Band minimum with Raman-type spin–orbit coupling, in a rectangular lattice with plane group pg

A spin-½ particle in the infinite plane has H = p² + 0.5 p₁σy + 0.2 σz + V, where p₁ and p₂ are the components of −i∇ along ∇x and across it (on the side of ∇y), and

V = 0.8 C₁ − 0.4 C₂ + 0.3 C₃
C₁ = sin x sin y
C₂ = sin x cos y
C₃ = cos x cos 2y

The coordinates are the phases bᵢ·r of the cell's reciprocal basis, so ∇² = ∂x² + 0.75∂y², with energies in units of ħ²b₁²/2m. Reciprocal vectors G = (h, j) have integer entries, and |G|² = h² + 0.75j². Bound its least energy E₁ over all Bloch vectors. Γ is the point k = 0.

Bounds are rounded outwards (lower ones down, upper ones up), and squared distances are rounded up. Percentages come from the printed numbers.

Term by term V ≥ −(0.8×1 + 0.4×1 + 0.3×1) = −1.5, and subdividing the cell proves V ≥ v = −0.918. First bound E₀, the least energy of p² + V, whose eigenfunction is positive and so fully symmetric.

function | t = p² | mean square
f₁ = 1 | 0 | 1
f₂ = sin x sin y | 1.75 | 1/4
f₃ = sin x cos y | 1.75 | 1/4
f₄ = cos 2y | 3 | 1/2
f₅ = sin 2y | 3 | 1/2
f₆ = cos 2x | 4 | 1/2
f₇ = cos x cos 2y | 4 | 1/4
f₈ = sin 2x sin y | 4.75 | 1/4
f₉ = cos 2x cos 2y | 7 | 1/4
f₁₀ = cos 2x sin 2y | 7 | 1/4
f₁₁ = sin 2x sin 3y | 10.75 | 1/4

C₁f₁ = f₂
C₂f₁ = f₃
C₃f₁ = f₇
Vf₁ = 0.8 f₂ − 0.4 f₃ + 0.3 f₇
C₁f₂ = (1/4) f₁ − (1/4) f₄ − (1/4) f₆ + (1/4) f₉
C₂f₂ = (1/4) f₅ − (1/4) f₁₀
C₃f₂ = −(1/4) f₈ + (1/4) f₁₁
Vf₂ = 0.2 f₁ − 0.2 f₄ − 0.1 f₅ − 0.2 f₆ − 0.075 f₈ + 0.2 f₉ + 0.1 f₁₀ + 0.075 f₁₁

Orthogonal to f₁ and f₂, p² + V ≥ t + v ≥ 1 − 0.918 = 0.082. So E = −0.137 is a lower bound if the Schur complement of p² + V − E on f₁ and f₂ is nonnegative. Each other function lowers that by at most the product of its couplings over t + v − E, which leaves [[a, b], [b, c]], with
a = 0.137 − 0.04/0.969 − 0.0225/3.219 ≥ 0.0887
c = 0.47175 − 0.025/2.219 − 0.02/3.219 − (9/6400)/3.969 − 0.0125/6.219 − (9/6400)/9.969 ≥ 0.4517
b = 0.2
As a > 0 and ac ≥ b², E₀ ≥ −0.137. From above, f₁ + u f₂ has energy (0.4 u + 0.4375 u²)/(1 + 0.25 u²), and u = −0.44 gives E₀ ≤ −0.087. More functions give −0.1165 ≤ E₀ ≤ −0.1164.

Without V the least energy is min [p² − √(0.25 p² + 0.04)] = −0.2, so E₁ ≥ −1.118. Multiplying the minimizing spinor plane wave by that eigenfunction gives E₁ ≤ E₀ − 0.2 ≤ −0.316. Completing squares, H = (p₁ + 0.25σy)² + p₂² − 0.0625 + 0.2σz + V. A gauge field, even a matrix one, can't bring the kinetic energy below that of the spinor's modulus, so this diamagnetic inequality gives E₁ ≥ E₀ − 0.0625 − 0.2 ≥ −0.379. Or give a share s of p² to the spin terms and the rest to V, and add the two parts' least energies. These rows include the best of s = 0.1, 0.2, …, 0.9:

s | spin part ≥ | lattice part ≥ | E₁ ≥
0.2 | −0.345 | −0.144 | −0.489
0.4 | −0.221 | −0.186 | −0.407
0.6 | −0.201 | −0.259 | −0.460

V's symmetries, with the spin turned to match and time reversed for each reflection, leave 1/2 of the zone, a quadrilateral with corners X = (1/2, 0), X′ = (−1/2, 0), S = (1/2, 1/2) and S′ = (−1/2, 1/2). Keep 142 spinor waves, and use H ≥ p² − 0.5 |p| − 1.118 on the rest, with |p| ≥ |G| − max |k|, in a Schur complement at energy 0.5, to get a lower matrix. Cut the domain into cells, and let μ be the lower matrix's least eigenvalue at k, which is at most the lowest band there. For any point c, μ − |k − c|² is concave in k, so its least value at the corners bounds the whole cell. With rounded entries, eight triangles give E₁ ≥ −0.346:

corners | μ there | c | squared distance to c | least difference
(0, 0), X′, (−1/4, 1/8) | −0.324, −0.209, −0.289 | (−0.13, 0) | 0.017, 0.137, 0.027 | −0.346
(0, 0), (−1/4, 1/8), (0, 1/4) | −0.324, −0.289, −0.284 | (−0.07, 0.03) | 0.006, 0.040, 0.042 | −0.330
(0, 1/4), X′, S′ | −0.284, −0.209, −0.133 | (−0.19, 0.16) | 0.043, 0.116, 0.183 | −0.327
(0, 1/4), (0, 1/2), S′ | −0.284, −0.171, −0.133 | (−0.12, 0.31) | 0.018, 0.042, 0.172 | −0.305
(0, 1/4), S, (0, 1/2) | −0.284, −0.133, −0.171 | (0.12, 0.31) | 0.018, 0.172, 0.042 | −0.305
(1/4, 1/8), (0, 0), (0, 1/4) | −0.289, −0.324, −0.284 | (0.07, 0.03) | 0.040, 0.006, 0.042 | −0.330
X, (0, 0), (1/4, 1/8) | −0.209, −0.324, −0.289 | (0.13, 0) | 0.137, 0.017, 0.027 | −0.346
X, S, (0, 1/4) | −0.209, −0.133, −0.284 | (0.19, 0.16) | 0.116, 0.183, 0.043 | −0.327

Ritz's value at Γ gives E₁ ≤ −0.323702. The slack is the distance to the best upper bound, as a share of E₀ − E₁ ≈ 0.207. Now bisect the worst cell repeatedly, each half keeping its parent's bound if that is better. Here the corner values and distances aren't rounded.

method | E₁ ≥ | slack | time
diamagnetic | −0.379 | 27% | –
sharing, s = 0.4 | −0.407 | 40% | –
two triangles | −0.476 | 74% | 37 ms
eight triangles | −0.342 | 8.8% | 0.2 s
30 triangles | −0.32406 | 0.17% | 0.8 s
120 triangles | −0.323704 | 0.00097% | 3.5 s

So −0.323704 ≤ E₁ ≤ −0.323702. The spin terms gain between 1.03 and 1.04 times what they do without V. At other couplings:

spin–orbit terms times | E₀ − E₁ | without V | a near-best k
0.5 | [0.201, 0.202] | 0.200 | (0, 0)
1 | [0.207, 0.208] | 0.200 | (0, 0)
1.5 | [0.222, 0.223] | 0.212 | (−0.23, 0)